Proving the ground-state spin of a square antiprism as a hopping varies

The eight sites have one orbital each, and the 16 bonds are 1–2–…–8, 1–3, 1–7, 1–8, 2–4, 2–8, 3–5, 4–6, 5–7 and 6–8. The Hamiltonian is H = −t Σ hᵢⱼ + U Σ nᵢ↑nᵢ↓, where hᵢⱼ = Σσ (c†ᵢσ cⱼσ + h.c.) hops along a bond. Here t = 1 and U = 6, so energies are in units of t.

Let H(λ) be this Hamiltonian with the hopping on 1–3, 1–7, 2–4, 2–8, 3–5, 4–6, 5–7 and 6–8 multiplied by λ. E(S) is the finite model's lowest energy with six electrons and total spin S. Which spin is lowest at each point of 1.2 ≤ λ ≤ 2.4?

Lower bounds are rounded down, intervals where the spin is proved are rounded inwards, and those that contain a crossing outwards. Percentages come from the printed intervals.

Values on a grid prove nothing in between, but each E is a minimum of functions linear in λ, and so is concave. It therefore lies above the chord through any two lower bounds, between their points, and below the straight line ⟨H(λ)⟩ of any one trial state, whose slope is that state's hopping energy on the scaled bonds per unit λ. The lower bounds below come from verified Cholesky factorizations (the numbers of multiplets are 1176 for S = 0 and 1512 for S = 1; 6.0 s in all), and the lines from the lowest state at each point, rounded upwards.

λ | E(0) ≥ | line above E(0) | E(1) ≥ | line above E(1) | other spins ≥
1.2 | −10.3241 | −5.4643 − 4.0498λ | −9.5779 | −3.3109 − 5.2224λ | −7.9949
1.8 | −13.0232 | −3.6056 − 5.2319λ | −12.8354 | 0.2017 − 7.2427λ | −11.3235
1.9 | −13.5647 | −2.92 − 5.6024λ | −13.5630 | 0.3216 − 7.3076λ | −11.8911
2 | −14.1437 | −2.196 − 5.9738λ | −14.2967 | 0.433 − 7.3647λ | −12.4612
2.4 | −17.0727 | 0.9095 − 7.4925λ | −17.2795 | 0.8076 − 7.5362λ | −14.7620

The lines above E(0) from λ = 1.2 and 1.8 meet at λ ≈ 1.57237, at a height of −11.8321. The nearest rival chord, under E(1), is at −11.5996 there and clears both ends too, so S = 0 on that whole interval. Between λ = 1.8 and 1.9, the chord under E(1) minus the line −3.6056 − 5.2319λ above E(0) goes from 0.18762 to −0.01679, which gives S = 0 from 1.8 up to 1.891. Between λ = 2 and 1.9, the chord under E(0) minus the line 0.433 − 7.3647λ above E(1) goes from 0.1527 to −0.00477, which gives S = 1 from 2 down to 1.904. The points were chosen one at a time, each near the middle of a long stretch that was still open. Using every interval's chords and the lines from its two ends, they decide this much:

point added | proved | share of the range left open
1.2 and 2.4 | S = 0 on (1.2, 1.51); S = 1 on (2.3, 2.4) | 66%
2 | S = 0 on (1.2, 1.6); S = 1 on (1.95, 2.4) | 29%
1.8 | S = 0 on (1.2, 1.89); S = 1 on (1.914, 2.4) | 2.0%
1.9 | S = 0 on (1.2, 1.90089); S = 1 on (1.90123, 2.4) | 0.028%

The singlet and the triplet cross somewhere in 1.90089 ≤ λ ≤ 1.90123. At λ = 1.9 their lines' slopes are −5.6024 and −7.3076, so raising λ favours the triplet.